Quantum free energy of a quartic oscillator at T = 1/2

With ħ and Boltzmann's constant 1, H = p²/2 + V on the whole line, and V = 4x⁴ + (1/2)x². Bound F = −T ln Z, where Z = tr e^(−H/T).

Bounds are rounded outwards (lower ones down, upper ones up), and the gaps between them come from the printed numbers, unless stated otherwise.

Take a Gaussian state centred at 0 with variances 1/6 in x and 3/2 in p. By Wick, ⟨x⁴⟩ = 1/12 and ⟨x²⟩ = 1/6, so ⟨H⟩ = 3/4 + 1/3 + 1/12 = 7/6. The variances' product is (n + ½)² = 1/4, and that Bose occupation n gives the entropy S = (n + 1)ln(n + 1) − n ln n = 0. Any state has ⟨H⟩ − TS ≥ F (Gibbs–Bogoliubov), so F ≤ 1.1667.

Oscillator states |n⟩ of frequency 3 have ⟨H⟩ = (2/3)n² + (7/3)n + 7/6, whose lowest values are 1.167, 4.167, 8.500, 14.167, 21.167. By Peierls's inequality their Boltzmann factors sum to at most Z, so all those with n ≤ 39 together give F ≤ 1.1655.

From below, V = (5/2)x² − 1/4 + P with P = 4(x² − 1/4)² ≥ 0. Dropping P lowers every level, and leaves a harmonic well with floor −1/4 and ω² = 5. The floor plus T ln(2 sinh(ω/2T)), about −0.25000 + 1.11229, gives F ≥ 0.8622.

Golden–Thompson, tr e^(A+B) ≤ tr e^A e^B, puts F above its classical value: Z ≤ √(T/2π) ∫e^(−V/T). The first factor is 0.2821, and interval arithmetic puts the integral at most 0.96413, so F ≥ 0.6510. Keeping ω²x²/2 with the kinetic energy, for ω = 5/2, Mehler's kernel gives Z ≤ √(ω/(2π sinh(ω/T))) ∫exp((κx² − V)/T) with κ = ω²/2 − Tω tanh(ω/2T) ≈ 1.892. The first factor is 0.07323, and with κ unrounded the integral is at most 1.6285, so F ≥ 1.0632.

Jensen's inequality for paths about their centroid (Feynman–Hibbs) smears V with variance 1/(12T) = 1/6 into 4x⁴ + (9/2)x² + 5/12. The same formula then bounds Z from below, with an integral of at least 0.24265, so F ≤ 1.3409. Binding paths to their centroid with frequency ω = 3 (Feynman–Kleinert) cuts the variance to v = (T/ω²)(u coth u − 1) ≈ 0.111939, where u = ω/2T, and adds T ln(sinh u/u) − ω²v/2 ≈ 0.0992. The potential is then about 4x⁴ + 3.187x² + 0.3055. Unrounded, it gives an integral of at least 0.3464, so F ≤ 1.1629.

Another split, picked for its gap in a larger basis, is V = (13/2)x² − 9/4 + P with P = 4(x² − 3/4)². Now keep P, and let Π project on the harmonic well's lowest states. The levels of ΠHΠ bound F from above. Replacing P by the smaller PΠ(ΠPΠ)⁻¹ΠP (Bazley–Fox) bounds it from below, and changes only finitely many harmonic levels, so the rest sum exactly. Gaps are relative to the estimated mean energy above V's minimum, Δ ≈ 1.16.
states | F ≥ | F ≤ | gap/Δ | time
2 | 1.142 | 1.200 | 5.0% | <0.01 s
4 | 1.144 | 1.159 | 1.3% | <0.01 s
6 | 1.14712 | 1.14737 | 0.022% | <0.01 s
8 | 1.14717 | 1.14736 | 0.016% | <0.01 s
12 | 1.1471918 | 1.1471927 | 7.8×10⁻⁵% | <0.01 s
With 8 states the first levels lie in [1.1487, 1.1490], [4.0215, 4.0219], [7.76, 7.78], [12.02, 12.08], [16.67, 16.79]. With the first split, 12 states would leave an unrounded gap of 0.0050% of Δ.

These are the bounds on F over a range of temperatures, with each simple method's parameters chosen anew.
T | harmonic: F ≥ | classical: F ≥ | Mehler: F ≥ | 12 states | Gaussian: F ≤ | Peierls: F ≤ | Hibbs: F ≤ | Kleinert: F ≤
2 | 0.145 | 0.416 | 0.606 | [0.656, 0.657] | 0.718 | 0.705 | 0.668 | 0.661
1 | 0.755 | 0.751 | 1.030 | [1.092, 1.093] | 1.119 | 1.118 | 1.133 | 1.103
1/2 | 0.862 | 0.651 | 1.063 | [1.147, 1.148] | 1.167 | 1.166 | 1.341 | 1.163
1/4 | 0.868 | 0.465 | 1.031 | [1.148, 1.149] | 1.167 | 1.167 | 2.204 | 1.167
1/8 | 0.869 | 0.304 | 0.993 | [1.148, 1.149] | 1.167 | 1.167 | 6.146 | 1.167